Quantum Max Cut on a sawtooth ring of 4 triangles

On 8 qubits, hᵢⱼ = (1 − SWAPᵢⱼ)/2 projects on a singlet. Bound the top eigenvalue λ of Σ hᵢⱼ over the 12 edges 1–2, 1–3, 1–7, 1–8, 2–3, 3–4, 3–5, 4–5, 5–6, 5–7, 6–7, 7–8.

Bounds are rounded outwards (lower ones down, upper ones up). Percentages come from the printed bounds.

Any state's score bounds λ from below. A maximum cut, {1,2,4,5,6,8} | {3,7}, misses 1–2, 1–8, 4–5, 5–6, and scores 8/2 as a product state. Singlets on the matching 1–2, 3–4, 5–6, 7–8 leave 1/4 on the other edges, and score 4 + 8/4 = 6.

From above, a star of d edges has Σh ≤ (d+1)/2, so the positive parts of 2⟨h⟩ − 1 form a fractional matching. Its dual, yᵢ + yⱼ ≥ 1 with y = 1/2 on every vertex, gives λ ≤ (12 + 4)/2 = 8.

Squares of Hermitian operators are nonnegative, and expand by h² = h and {hᵢⱼ, hᵢₖ} = (hᵢⱼ + hᵢₖ − hⱼₖ)/2. Images are under the 8 symmetries generated by (2 8)(3 7)(4 6) and (1 3)(4 8)(5 7).
  (3 − 2(h₁₂ + h₁₃ + h₂₃))² = 9 − 6(h₁₂ + h₁₃ + h₂₃), weight 1, 4 images
The weighted sum is ≥ 0, with constant 4×9 = 36. Each coefficient of −h should reach 6:
  8 edges like 1–2: 6
  1–3, 1–7, 3–5, 5–7: 6
So λ ≤ 36/6 = 6.

The matching state attains this, so λ = 6 exactly, and the stars are 33% off. At level k of a hierarchy, a semidefinite program finds the best sum of squares of degree-k polynomials in Paulis or swaps:
  Pauli level 1 (6 moments): λ ≤ 7.5001, 25% off
  swap level 1 (41 moments): λ ≤ 6.00001, <0.001% off

Total spin 4 scores 0. For each lower total spin S, the top eigenvalue, and its bound from swap level 1 with ⟨hS²⟩ = S(S+1)⟨h⟩ imposed:
  S = 3, irrep [7,1], dimension 8 − 1 = 7: 3; bound 3.001
  S = 2, irrep [6,2], dimension 28 − 8 = 20: x/2 ≈ 5.152, where x⁴ − 26x³ + 238x² − 900x + 1176 = 0; bound 5.215
  S = 1, irrep [5,3], dimension 56 − 28 = 28: 5.709; bound 5.991
  S = 0, irrep [4,4], dimension 70 − 56 = 14: 6; bound 6.001
Only S = 0 has a bound reaching λ.